Four strictly correlated electrons in a super-Gaussian cloud with a Gaussian core

In continuous three-dimensional space, four electrons have a density ρ that is the sum of a part ∝ exp(−r²), holding 1, and a part ∝ exp(−r³/125), holding 3. Pairs at distance d repel with w = 1/d. V is the least mean repulsion of any plan, a joint distribution of the 4 positions with density ρ.

Bounds on V and on integrals are rounded outwards (lower ones down, upper ones up), and percentages come from the printed numbers. The tangent's constant term is rounded down.

For a closed-form bound, project each position stereographically to a unit vector X in four dimensions, with r = 3.2 on the equator. Then 1/d = cc′/|X − X′| for c² = 6.4/(10.24 + r²). By its tangent in |X − X′|² near 1.65², 1/|X − X′| is at least 0.6864 + 0.2226 X·X′. The pair sums are squares of Σc and ΣcX less self-terms, and a mean square is at least the squared mean. With ∫ρc ≥ 2.173, ∫ρc² ≤ 1.272 and |∫ρcX| ≥ 0.35, this gives V ≥ ½[0.6864(2.173² − 1.272) + 0.2226(0.35² − 1.272)] ≥ 1.05.

Upper bounds. The mean number N(r) within r is 1, 2, … at r = 1.71, 3.70, 5.16. Cut ρ into 1600 thin shells of equal weight, deal them into 400 equally likely configurations, optimize each one's angles and rotate it at random. Placing electrons at N(r) = t, 1 + t, 2 + t, … for 0 < t < 1 gives V ≤ 1.085819, the zigzag t, 2 − t, 2 + t, 4 − t gives 1.059812, and annealing the deal gives 1.058709 (3 s).

Lower bounds. Suppose w ≥ g = u(r) + u(r′) + Σ_{l≤L} K_l(r, r′) P_l(cos θ) at all radii and mutual angles θ, where each kernel K_l is positive semidefinite. Summed over all pairs and self-pairs, its term is a sum of squared multipole moments, which average at least those of ρ (zero for l > 0). So V ≥ 3∫ρu + ½∬ρρK₀ − ½Σ∫ρK_l(r, r). A semidefinite program finds g in 18 radial splines, and interval arithmetic checks it everywhere, lowering it slightly where needed. Gaps to the best plan are relative to its repulsion:
L | unknowns | V ≥ | gap | time | g at r = r′ = 3.7
0 | 171 | 0.930532 | 12% | 5 s | 0.135
1 | 342 | 1.058585 | 0.012% | 7 s | 0.185 + 0.059 cos θ
2 | 513 | no gain | 0.012% | 7 s | 0.185 + 0.059 cos θ
3 | 684 | no gain | 0.012% | 9 s | 0.185 + 0.059 cos θ
Terms of g under 0.0005 in size are left out.

So 1.058585 ≤ V ≤ 1.058709. What follows is uncertified.

The bound's derivative approximates the Kantorovich potential v = δV/δρ; a trap −v would balance the repulsion. The last three columns are averages over the best plan, for an electron at r and for the count within r:
r | N(r) | ρ | v − v(7) | r² × outward force | distance to nearest neighbour | count's variance
0.7 | 0.20 | 0.12 | 0.514 | 0.03 | 3.9 | 0.16
1.2 | 0.63 | 0.048 | 0.477 | 0.13 | 3.6 | 0.23
1.7 | 0.99 | 0.015 | 0.428 | 0.31 | 3.4 | 0.01
2.6 | 1.39 | 0.0052 | 0.331 | 0.73 | 3.6 | 0.24
3.4 | 1.81 | 0.0042 | 0.249 | 1.12 | 4.0 | 0.26
4 | 2.20 | 0.0034 | 0.194 | 1.39 | 4.4 | 0.33
4.6 | 2.62 | 0.0026 | 0.145 | 1.62 | 4.7 | 0.35
5.2 | 3.03 | 0.0019 | 0.101 | 1.83 | 5.3 | 0.31
5.9 | 3.42 | 0.0011 | 0.0573 | 2.03 | 5.9 | 0.24
7 | 3.81 | 0.00037 | 0 | 2.27 | 6.6 | 0.16

How closely the rounded series for g follow w at r = r′ = 3.7:
θ | w | L = 1
15° | 1.035 | 0.242
30° | 0.522 | 0.236
45° | 0.353 | 0.227
60° | 0.270 | 0.215
75° | 0.222 | 0.200
90° | 0.191 | 0.185
105° | 0.170 | 0.170
120° | 0.156 | 0.156
150° | 0.140 | 0.134
180° | 0.135 | 0.126

Each program's dual is a relaxed pair distribution. In any plan 4 + 2⟨Σ_{i<j} P_l(cos θ)⟩ is a mean square, but these distributions need to keep it nonnegative only for l ≤ L:
l | L = 1 | plan
1 | 0.3 | 0.3
2 | 2.3 | 2.1
3 | 6 | 6
4 | 4 | 4
5 | 2.8 | 3
6 | 5 | 4

Some of the plan's configurations, as radii and angles from the outermost, with their repulsion before rounding:
4.9 at 0°, 4.2 at 119°, 4.0 at 117°, 0.54 at 80°: repulsion 1.07
6.4 at 0°, 3.7 at 121°, 3.4 at 117°, 0.83 at 55°: repulsion 1.06
6.2 at 0°, 4.7 at 134°, 2.6 at 105°, 1.1 at 72°: repulsion 1.06
6.5 at 0°, 4.8 at 138°, 2.3 at 99°, 1.3 at 77°: repulsion 1.05
7.4 at 0°, 4.3 at 137°, 2.0 at 92°, 1.5 at 78°: repulsion 1.05